Freezing one spin at a time: a lower bound for a C₁₃H₁₃ anion with one hexagon in the Hubbard model

The neutral parent is C₁₃H₁₃, with the SMILES [CH2]C(=C)c1ccc(C=C)c(C=C)c1. Its 13 carbons, numbered in that order, have one π orbital each, and the 13 bonds are 1–2–3, 4–5–6–7–8–9, 10–11–12, 2–4, 4–13, 7–10 and 10–13. The Hamiltonian is H = −t Σ hᵢⱼ + U Σ nᵢ↑nᵢ↓, where hᵢⱼ = Σσ (c†ᵢσ cⱼσ + h.c.) hops along a bond. Here t = 1 and U = 6, so energies are in units of t.

We bound E₀, the lowest energy of this finite lattice model with 14 π electrons, from below using only 13×13 matrices.

Bounds are rounded outwards (lower ones down, upper ones up), unless marked “about”. Gaps and percentages come from the printed numbers.

The Hückel levels are ±2.324, ±1.848, ±1.414, ±1.147, ±0.765, ±0.530 and 0, so 14 free electrons close a shell below a gap of 0.530. Minimizing the one-body part and the interaction separately gives about −10.06. From above, the best determinant found, which breaks spin symmetry with |n↑ − n↓| up to 0.95, gives 0.849 and a matrix-product state of bond dimension 200 gives E₀ ≤ −0.885, a correlation energy of 1.734.

Every multiplet has a state with seven electrons of each spin. Write H = H↑ + H↓, where H↑ has the up spins' one-body terms and half of the interaction. The down electrons don't move in H↑ (a Falicov–Kimball model), so its minimum is found by freezing them on seven atoms, raising those by 3, and filling the lowest seven levels. H↓ has the same minimum. There are 1,716 patterns, in 1,254 symmetry classes, and all were bounded in interval arithmetic in 0.1 s. These are the lowest eight and the highest two. A bond is cut if just one of its ends holds a frozen electron.

frozen on | equivalent patterns | bonds cut | moving electrons there | energy ≥
{2, 5, 7, 9, 10, 11, 13} | 1 | 10 | 1.57 | −1.2251
{2, 4, 5, 7, 9, 11, 13} | 1 | 10 | 1.57 | −1.2209
{2, 5, 7, 8, 9, 11, 13} | 1 | 11 | 1.61 | −1.1627
{2, 5, 7, 8, 10, 11, 13} | 1 | 9 | 1.56 | −1.1515
{2, 5, 6, 7, 9, 11, 13} | 1 | 11 | 1.61 | −1.1401
{2, 5, 6, 7, 8, 11, 13} | 1 | 10 | 1.58 | −1.1296
{2, 4, 5, 6, 8, 10, 12} | 1 | 10 | 1.59 | −1.1184
{2, 4, 6, 8, 10, 12, 13} | 1 | 10 | 1.59 | −1.1059
{1, 2, 3, 10, 11, 12, 13} | 1 | 3 | 1.77 | 0.4355
{1, 2, 3, 8, 9, 11, 12} | 1 | 3 | 1.56 | 0.5552

With {2, 5, 7, 9, 10, 11, 13} frozen, the filled levels are −1.099, −0.773, −0.390, −0.333, −0.159, 0 and 1.528, and the next is 3.107. Before rounding, the filled levels add up to the table's first energy, so E₀ ≥ 2×(−1.2251) = −2.4502. That closes 83% of the distance from −10.06 to the upper bound and leaves 90% of the correlation energy.

Nothing yet makes the frozen and the moving electrons share one density, as the two spins do at Sᶻ = 0 in any multiplet. Adding Σ wᵢ(nᵢ↑ − nᵢ↓) to H↑ and subtracting it from H↓ leaves H unchanged, and keeps the halves mirror images. A moving electron now pays wᵢ and a frozen one −wᵢ. The table gives mean densities per spin and atom for the pattern above, each rounded on its own, and tuned values of w, with w₁ = 0.

equivalent atoms | frozen | moving | trial state | w
1, 3 | 0 | 0.94 | 0.51 | 0
2 | 1 | 0.16 | 0.53 | −0.19
4 | 0 | 0.85 | 0.57 | −0.17
5 | 1 | 0.13 | 0.55 | −0.11
6 | 0 | 0.88 | 0.54 | −0.11
7 | 1 | 0.23 | 0.58 | −0.18
8 | 0 | 0.88 | 0.54 | −0.11
9 | 1 | 0.08 | 0.52 | −0.02
10 | 1 | 0.53 | 0.57 | −0.17
11 | 1 | 0.21 | 0.52 | −0.11
12 | 0 | 0.94 | 0.51 | −0.02
13 | 1 | 0.23 | 0.54 | −0.09

lowest patterns now | bonds cut | filled levels' sum ≥ | Σw over the pattern | energy ≥
{1, 4, 6, 8, 10, 11, 12} | 10 | −1.6353 | −0.69 | −0.9453
{1, 4, 6, 9, 10, 11, 12} | 9 | −1.5450 | −0.6 | −0.9450
{1, 2, 3, 6, 8, 11, 13} | 9 | −1.5546 | −0.61 | −0.9446
{1, 4, 6, 9, 10, 12, 13} | 9 | −1.5242 | −0.58 | −0.9442
{1, 4, 6, 8, 10, 12, 13} | 10 | −1.6117 | −0.67 | −0.9417
{2, 5, 6, 7, 9, 12, 13} | 10 | −1.6601 | −0.72 | −0.9401

So E₀ ≥ 2×(−0.9453) = −1.8906, and the gap shrinks by 36%, to 58% of the correlation energy. For other U and electron numbers N the same steps give:

U | N | a lowest pattern at w = 0 | bonds cut | E₀ ≥ | with tuned w | E₀ ≤ (determinant)
−4 | 14 | {1, 3, 4, 6, 8, 10, 12} | 13 | −36.553 | −36.336 | −34.008
0.5 | 14 | {2, 5, 7, 9, 10, 11, 13} | 10 | −14.383 | −14.216 | −14.123
2 | 14 | {2, 5, 7, 9, 10, 11, 13} | 10 | −10.165 | −9.709 | −8.457
4 | 14 | {2, 5, 7, 9, 10, 11, 13} | 10 | −5.876 | −5.341 | −2.859
8 | 14 | {2, 5, 7, 9, 10, 11, 13} | 10 | 0.497 | 1.039 | 3.762
16 | 14 | {2, 5, 7, 8, 10, 11, 13} | 9 | 10.284 | 10.673 | 13.015
6 | 12 | {1, 3, 4, 6, 8, 12} | 10 | −8.451 | −7.891 | −5.151
6 | 16 | {2, 4, 5, 6, 7, 10, 11, 13} | 4 | 6.880 | 8.081 | 11.162